Rydberg blockade on a 10-site patch of the Lieb lattice, at detuning Δ = −1

10 atoms sit on a square grid of spacing 1 (dots are empty):
  .  1  2  3  .
  .  .  4  .  .
  5  6  7  8  9
  .  . 10  .  .
A radius of 1.6 blockades 15 pairs: 1–2, 1–4, 2–3, 2–4, 3–4, 4–6, 4–7, 4–8, 5–6, 6–7, 6–10, 7–8, 7–10, 8–9, 8–10. No such pair may be doubly excited. In units of half the Rabi frequency, H = −Σ σˣᵢ − Δk on the allowed configurations, where k counts excited atoms and Δ = −1. Bound the lowest energy E₀.

Bounds, including those on Hψ/ψ, ⟨k⟩ and the cliques' levels, are rounded outwards (lower ones down, upper ones up). Widths come from the printed bounds.

Keeping the blockade only inside the cliques {1}, {2,3,4}, {5}, {6,7,10}, {8,9} enlarges the space, which can only lower the energy. Each clique is then a superatom whose drive grows as √size, with lowest level −(−1 + √(1 + 4×3))/2 > −1.303, −(−1 + √(1 + 4×2))/2 = −1 and −(−1 + √(1 + 4×1))/2 > −0.619, so E₀ ≥ −2×1.303 − 1 − 2×0.619 = −4.844.

Off-diagonal elements are ≤ 0, so E₀ ≥ min Hψ/ψ for any ψ > 0 (Barta). The N(k) configurations with k excitations leave at most F(k) atoms free to be excited. Take ψ = 0.5ᵏ. Then Hψ/ψ (last column) is lowest for an excited set that leaves the most free:
k | N | such a set | its free atoms | F | −k/0.5 + k − 0.5F ≥
0 | 1 | {} | {1…10} | 10 | −5
1 | 10 | {5} | {1,2,3,4,7,8,9,10} | 8 | −5
2 | 30 | {1,3} | {5…10} | 6 | −5
3 | 35 | {1,3,5} | {7,8,9,10} | 4 | −5
4 | 15 | {1,3,5,9} | {7,10} | 2 | −5
5 | 2 | {1,3,5,7,9} | {} | 0 | −5
So this ψ gives E₀ ≥ −5.00. From above, ψ = 0.45ᵏ weights the rows by N×0.2025ᵏ ≈ 1, 2.03, 1.23, 0.291, 0.0252, 0.000681. The unrounded weights give ⟨k⟩ ≥ 1.194, so E₀ ≤ −(−1 + 2/0.45)⟨k⟩ ≤ −4.11.

Now let ψ be any function of k. Barta gives E₀ ≥ −5 if every ratio r(k) = ψ(k+1)/ψ(k) has F(k)r(k) ≤ 5 + k − k/r(k−1). Rounding each down:
  r(0) = 5/10 → 0.5
  r(1) = (5 + 1 − 1/0.5)/8 → 0.5
  r(2) = (5 + 2 − 2/0.5)/6 → 0.5
  r(3) = (5 + 3 − 3/0.5)/4 → 0.5
  r(4) = (5 + 4 − 4/0.5)/2 → 0.5
and finally 5 + 5 − 5/0.5 ≈ 0 ≥ 0. This is a tridiagonal eigenproblem with squared off-diagonals (k+1)F(k) = 10, 16, 18, 16, 10. Rayleigh's upper bound replaces F(k) by its mean (k+1)N(k+1)/N(k), giving 10, 2²×30/10 ≈ 12.0, 3²×35/30 ≈ 10.5, 4²×15/35 ≈ 6.86, 5²×2/15 ≈ 3.33.

Or each excited atom brings its own factor:
atoms | neighbours | factor | true occupation ≈
5, 9 | 5: {6} | 0.59 | 0.22
1, 3 | 1: {2,4} | 0.53 | 0.18
2 | 2: {1,3,4} | 0.36 | 0.08
10 | 10: {6,7,8} | 0.41 | 0.12
6, 8 | 6: {4,5,7,10} | 0.41 | 0.07
7 | 7: {4,6,8,10} | 0.41 | 0.10
4 | 4: {1,2,3,6,7,8} | 0.36 | 0.04
Of the 93 configurations, none is worse than the first of these three:
  {2,6,8} excited, none free: 3 − 1/0.36 − 2/0.41 ≥ −4.656
  {1,3,6,8} excited, none free: 4 − 2/0.53 − 2/0.41 ≥ −4.652
  {5,9,10} excited, {1,2,3,4} free: 3 − 2/0.59 − 1/0.41 − 2×0.53 − 2×0.36 ≥ −4.609
So E₀ ≥ −4.656, against −5.00 with one factor.

Barta's and Rayleigh's bounds, each optimized separately, with parameters counted after symmetry and widths relative to the 4.2216 that driving provably gains:
  ψ(k), from the two tridiagonal eigenvalues (5 parameters): [−5.0000, −4.1251], 21%
  a factor per excited atom (7 parameters): [−4.6069, −4.2160], 9.3%
  × a function of k (11 parameters): [−4.4488, −4.2175], 5.5%
  × a factor per free atom (16 parameters): [−4.2403, −4.2215], 0.45%
  × pair factors at distance 2 in the blockade graph (23 parameters): [−4.2319, −4.2215], 0.25%
  eigenvector (all 93 configurations): [−4.2217, −4.2216]

Eigenvectors also give E₀ ≥ −3.9228 at Δ = −1.25 and −4.5595 at −0.75. By concavity in Δ, the ground state's ⟨k⟩ lies between 4(4.2216 − 3.9228) = 1.1952 and 4(4.5595 − 4.2216) = 1.3516.